Three lower bounds compared for a Coulomb-plus-quadratic potential in two dimensions

(a) A particle in two dimensions has H = −∇² + V with V = r² − 2/r (ħ²/2m = 1). E₀ is its lowest energy. Bound E₀ by a solvable potential, by a factorization and by Temple's inequality.
(b) As in (a), with V = r² − 4/r.

Bounds are rounded outwards (lower ones down, upper ones up). Gaps, percentages and ratios of misses come from the rounded numbers as printed.

(a) The ground state has no node, so work among radial states. Here ∇²ψ = ψ″ + ψ′/r, with weight r.

The Coulomb potential V₀ = −33/(16r) has levels eₙ = −1089/(256(2n + 1)²). Since
  r(V − V₀ − 19/72) = r³ − 19r/72 + 1/16 = (r − 1/3)²(r + 9/16) + 5r²/48 ≥ 0
min–max gives E₀ ≥ −1089/256 + 19/72 = −9193/2304.

For real W(r), integrating ‖ψ′ + Wψ‖² by parts gives H = A†A + U, with A = d/dr + W and U = V + div W − W², where div W = W′ + W/r (it is enough to treat ψ that vanish near r = 0). As A†A ≥ 0, E₀ ≥ inf U, and a number lies under U if the difference can be written with no negative term. With W = br + a, U = (1 − b²)r² − 2abr + 2b − a² + (a − 2)/r, and inf U is largest near a = 2.00 and b = 0.225. For W = r/4 + 2,
  div W = 1/2 + 2/r and W² = r²/16 + r + 4
  U = 15r²/16 − r − 7/2
  U + 113/30 = 15r²/16 − r + 4/15 = (15/16)(r − 8/15)² ≥ 0
so E₀ ≥ −113/30 > −3.767.

Let E₁ be the next level in this sector. The Coulomb potential V₀ = −4/r has levels eₙ = −16/(2n + 1)². Since
  r(V − V₀ − 3) = r³ − 3r + 2 = (r − 1)²(r + 2) ≥ 0
min–max gives E₁ ≥ −16/9 + 3 = 11/9. If E₁ ≥ ρ, then (H − E₀)(H − ρ) ≥ 0, so a state of mean energy η < ρ and variance σ² gives Temple's bounds η − σ²/(ρ − η) ≤ E₀ ≤ η.

For ψ = φ = e^(−2r), (H + 4)ψ = r²φ. Averaging over the normalized φ², ⟨rⁿ⁺¹⟩/⟨rⁿ⟩ = (n + 2)/4, so ⟨r²⟩ = 3/8 and ⟨r⁴⟩ = 15/32. Then
  (ψ, (H + 4)ψ) = ⟨r²⟩ = 3/8
  ‖(H + 4)ψ‖² = ⟨r⁴⟩ = 15/32
so η = −4 + 3/8 = −29/8 and σ² = 15/32 − (3/8)² = 21/64. Thus E₀ ≥ −29/8 − (21/64)/(11/9 + 29/8) = −5155/1396 > −3.693.

So −3.693 ≤ E₀ ≤ −3.625, a gap of 1.5% of the kinetic energy (4.56). Numerically (uncertified) E₀ ≈ −3.6724. On the same scale the lower bounds −3.991, −3.767 and −3.693 miss it by 7.0%, 2.1% and 0.45%, and the upper by 1.0%. Here Temple's inequality comes 0.0946/0.0206 ≈ 4.6 times closer than the factorization.

(b) The Coulomb potential V₀ = −401/(100r) has levels eₙ = −160801/(10000(2n + 1)²). Since
  r(V − V₀ − 1/12) = r³ − r/12 + 1/100 = (r − 1/6)²(r + 1/3) + 1/1350 ≥ 0
min–max gives E₀ ≥ −160801/10000 + 1/12 = −479903/30000.

With W = br + a, U = (1 − b²)r² − 2abr + 2b − a² + (a − 4)/r, and inf U is largest near a = 4.00 and b = 0.0620. For W = r/20 + 4,
  div W = 1/10 + 4/r and W² = r²/400 + 2r/5 + 16
  U = 399r²/400 − 2r/5 − 159/10
  U + 7971/500 = 399r²/400 − 2r/5 + 21/500 = (20/21)(r − 21/100)² + 379r²/8400 ≥ 0
so E₀ ≥ −7971/500 = −15.942.

The Coulomb potential V₀ = −5/r has levels eₙ = −25/(2n + 1)². Since
  r(V − V₀ − 5/3) = r³ − 5r/3 + 1 = (r − 3/4)²(r + 3/2) + r/48 + 5/32 ≥ 0
min–max gives E₁ ≥ −25/9 + 5/3 = −10/9.

For ψ = φ = e^(−4r), (H + 16)ψ = r²φ. Averaging over the normalized φ², ⟨rⁿ⁺¹⟩/⟨rⁿ⟩ = (n + 2)/8, so ⟨r²⟩ = 3/32 and ⟨r⁴⟩ = 15/512. Then
  (ψ, (H + 16)ψ) = ⟨r²⟩ = 3/32
  ‖(H + 16)ψ‖² = ⟨r⁴⟩ = 15/512
so η = −16 + 3/32 = −509/32 and σ² = 15/512 − (3/32)² = 21/1024. Thus E₀ ≥ −509/32 − (21/1024)/(−10/9 + 509/32) > −15.90764.

So −15.90764 ≤ E₀ ≤ −15.90625, a gap of 0.0086% of the kinetic energy (16.2). Numerically (uncertified) E₀ ≈ −15.907402. On the same scale the lower bounds −15.99677, −15.94200 and −15.90764 miss it by 0.55%, 0.21% and 0.0015%, and the upper by 0.0071%. Here Temple's inequality comes 0.034598/0.000238 ≈ 145 times closer than the factorization.